The low levels of He₂H⁴⁺ as a bent triatomic

Nuclei 1–3, of charges 2, 1, 2, are fixed in the xy plane with R₁₂ = 1.5, R₂₃ = 2.25 and an angle of 90° at 2, which the x axis bisects. An electron in ℝ³, at distances r₁, r₂, r₃ from them, has H = −½Δ − 2/r₁ − 1/r₂ − 2/r₃ in atomic units. Which levels lie below −1.62, and in what order?

Bounds are rounded outwards (lower ones down, upper ones up). Gaps come from the printed bounds.

The point group is Cs, and no two sites are equivalent. Its 2 symmetry sectors are named here by a function that belongs to each, about the centroid, (s) being the invariant one. The second level of (s) is called 2(s). One s orbital on each of the 3 sites spans 3×(s), and the 9 p orbitals span 6×(s) and 3×(z).

The table gives the distances Rᵢⱼ and, from their unrounded values, the potential of the other charges Zⱼ and ⟨H⟩ (rounded up) in each nucleus's own 1s orbital.
site | to 1 | to 2 | to 3 | Σ Zⱼ/Rᵢⱼ | 1s energy
1 | 0 | 1.5 | 2.70 | 1.41 | −3.39
2 | 1.5 | 0 | 2.25 | 2.22 | −2.52
3 | 2.70 | 2.25 | 0 | 1.18 | −3.18

By Birman–Schwinger, the levels below −(1.8)²/2 are as many as the eigenvalues above 1.8 of Σ ZᵢPᵢₙ/n, where Zᵢ is site i's charge and Pᵢₙ projects on its shell n of Sturmians (hydrogen orbitals with exponent 1.8) in the inner product of −½Δ + 1.62. Past shell N, replacing 1/n by 0 can only lower that count, and by 1/(N+1) only raise it. The larger count is finite once 5/(N+1) < 1.8, from N = 2 on. Interval arithmetic gives these numbers of levels in each sector, and of states in all:
N | (s) | (z) | states | time
2 | 2–10 | 0–2 | 2–12 | 10 ms
3 | 3–5 | 0–1 | 3–6 | 10 ms
4 | 3–4 | 1 | 4–5 | 20 ms
6 | 4 | 1 | 5 | 50 ms
So exactly 5 states, not counting spin, lie below −1.62.

Moving the exponent from 1.8 until a count changes encloses each level E.
level | N=4 (0.1 s) | N=8 (0.5 s) | N=12 (4.0 s) | functions | last gap/(−E)
1(s) | [−3.72, −3.17] | [−3.525, −3.433] | [−3.501, −3.467] | 1092 | 1%
2(s) | [−3.50, −2.74] | [−3.24, −3.10] | [−3.198, −3.149] | 1092 | 2%
3(s) | [−2.36, −1.96] | [−2.229, −2.169] | [−2.214, −2.193] | 1092 | 1%
4(s) | [−1.82, −1.43] | [−1.727, −1.686] | [−1.717, −1.702] | 1092 | 0.9%
1(z) | [−1.770, −1.677] | [−1.7477, −1.7417] | [−1.7465, −1.7452] | 858 | 0.07%
Of 4 pairs of levels in different sectors, these columns order 3, 4 and 4. N = 12 proves 1(s) < 2(s) < 3(s) < 1(z) < 4(s).

The first excitation, to 2(s), costs between 0.269 and 0.352.

With all lengths times 2, N = 12 gives 1(s) in [−2.77, −2.62], 2(s) in [−2.67, −2.50], 3(s) in [−1.643, −1.622], 1(z) in [−1.2027, −1.1968] and 4(s) in [−1.308, −1.289]. So on the way 1(z) crosses 4(s).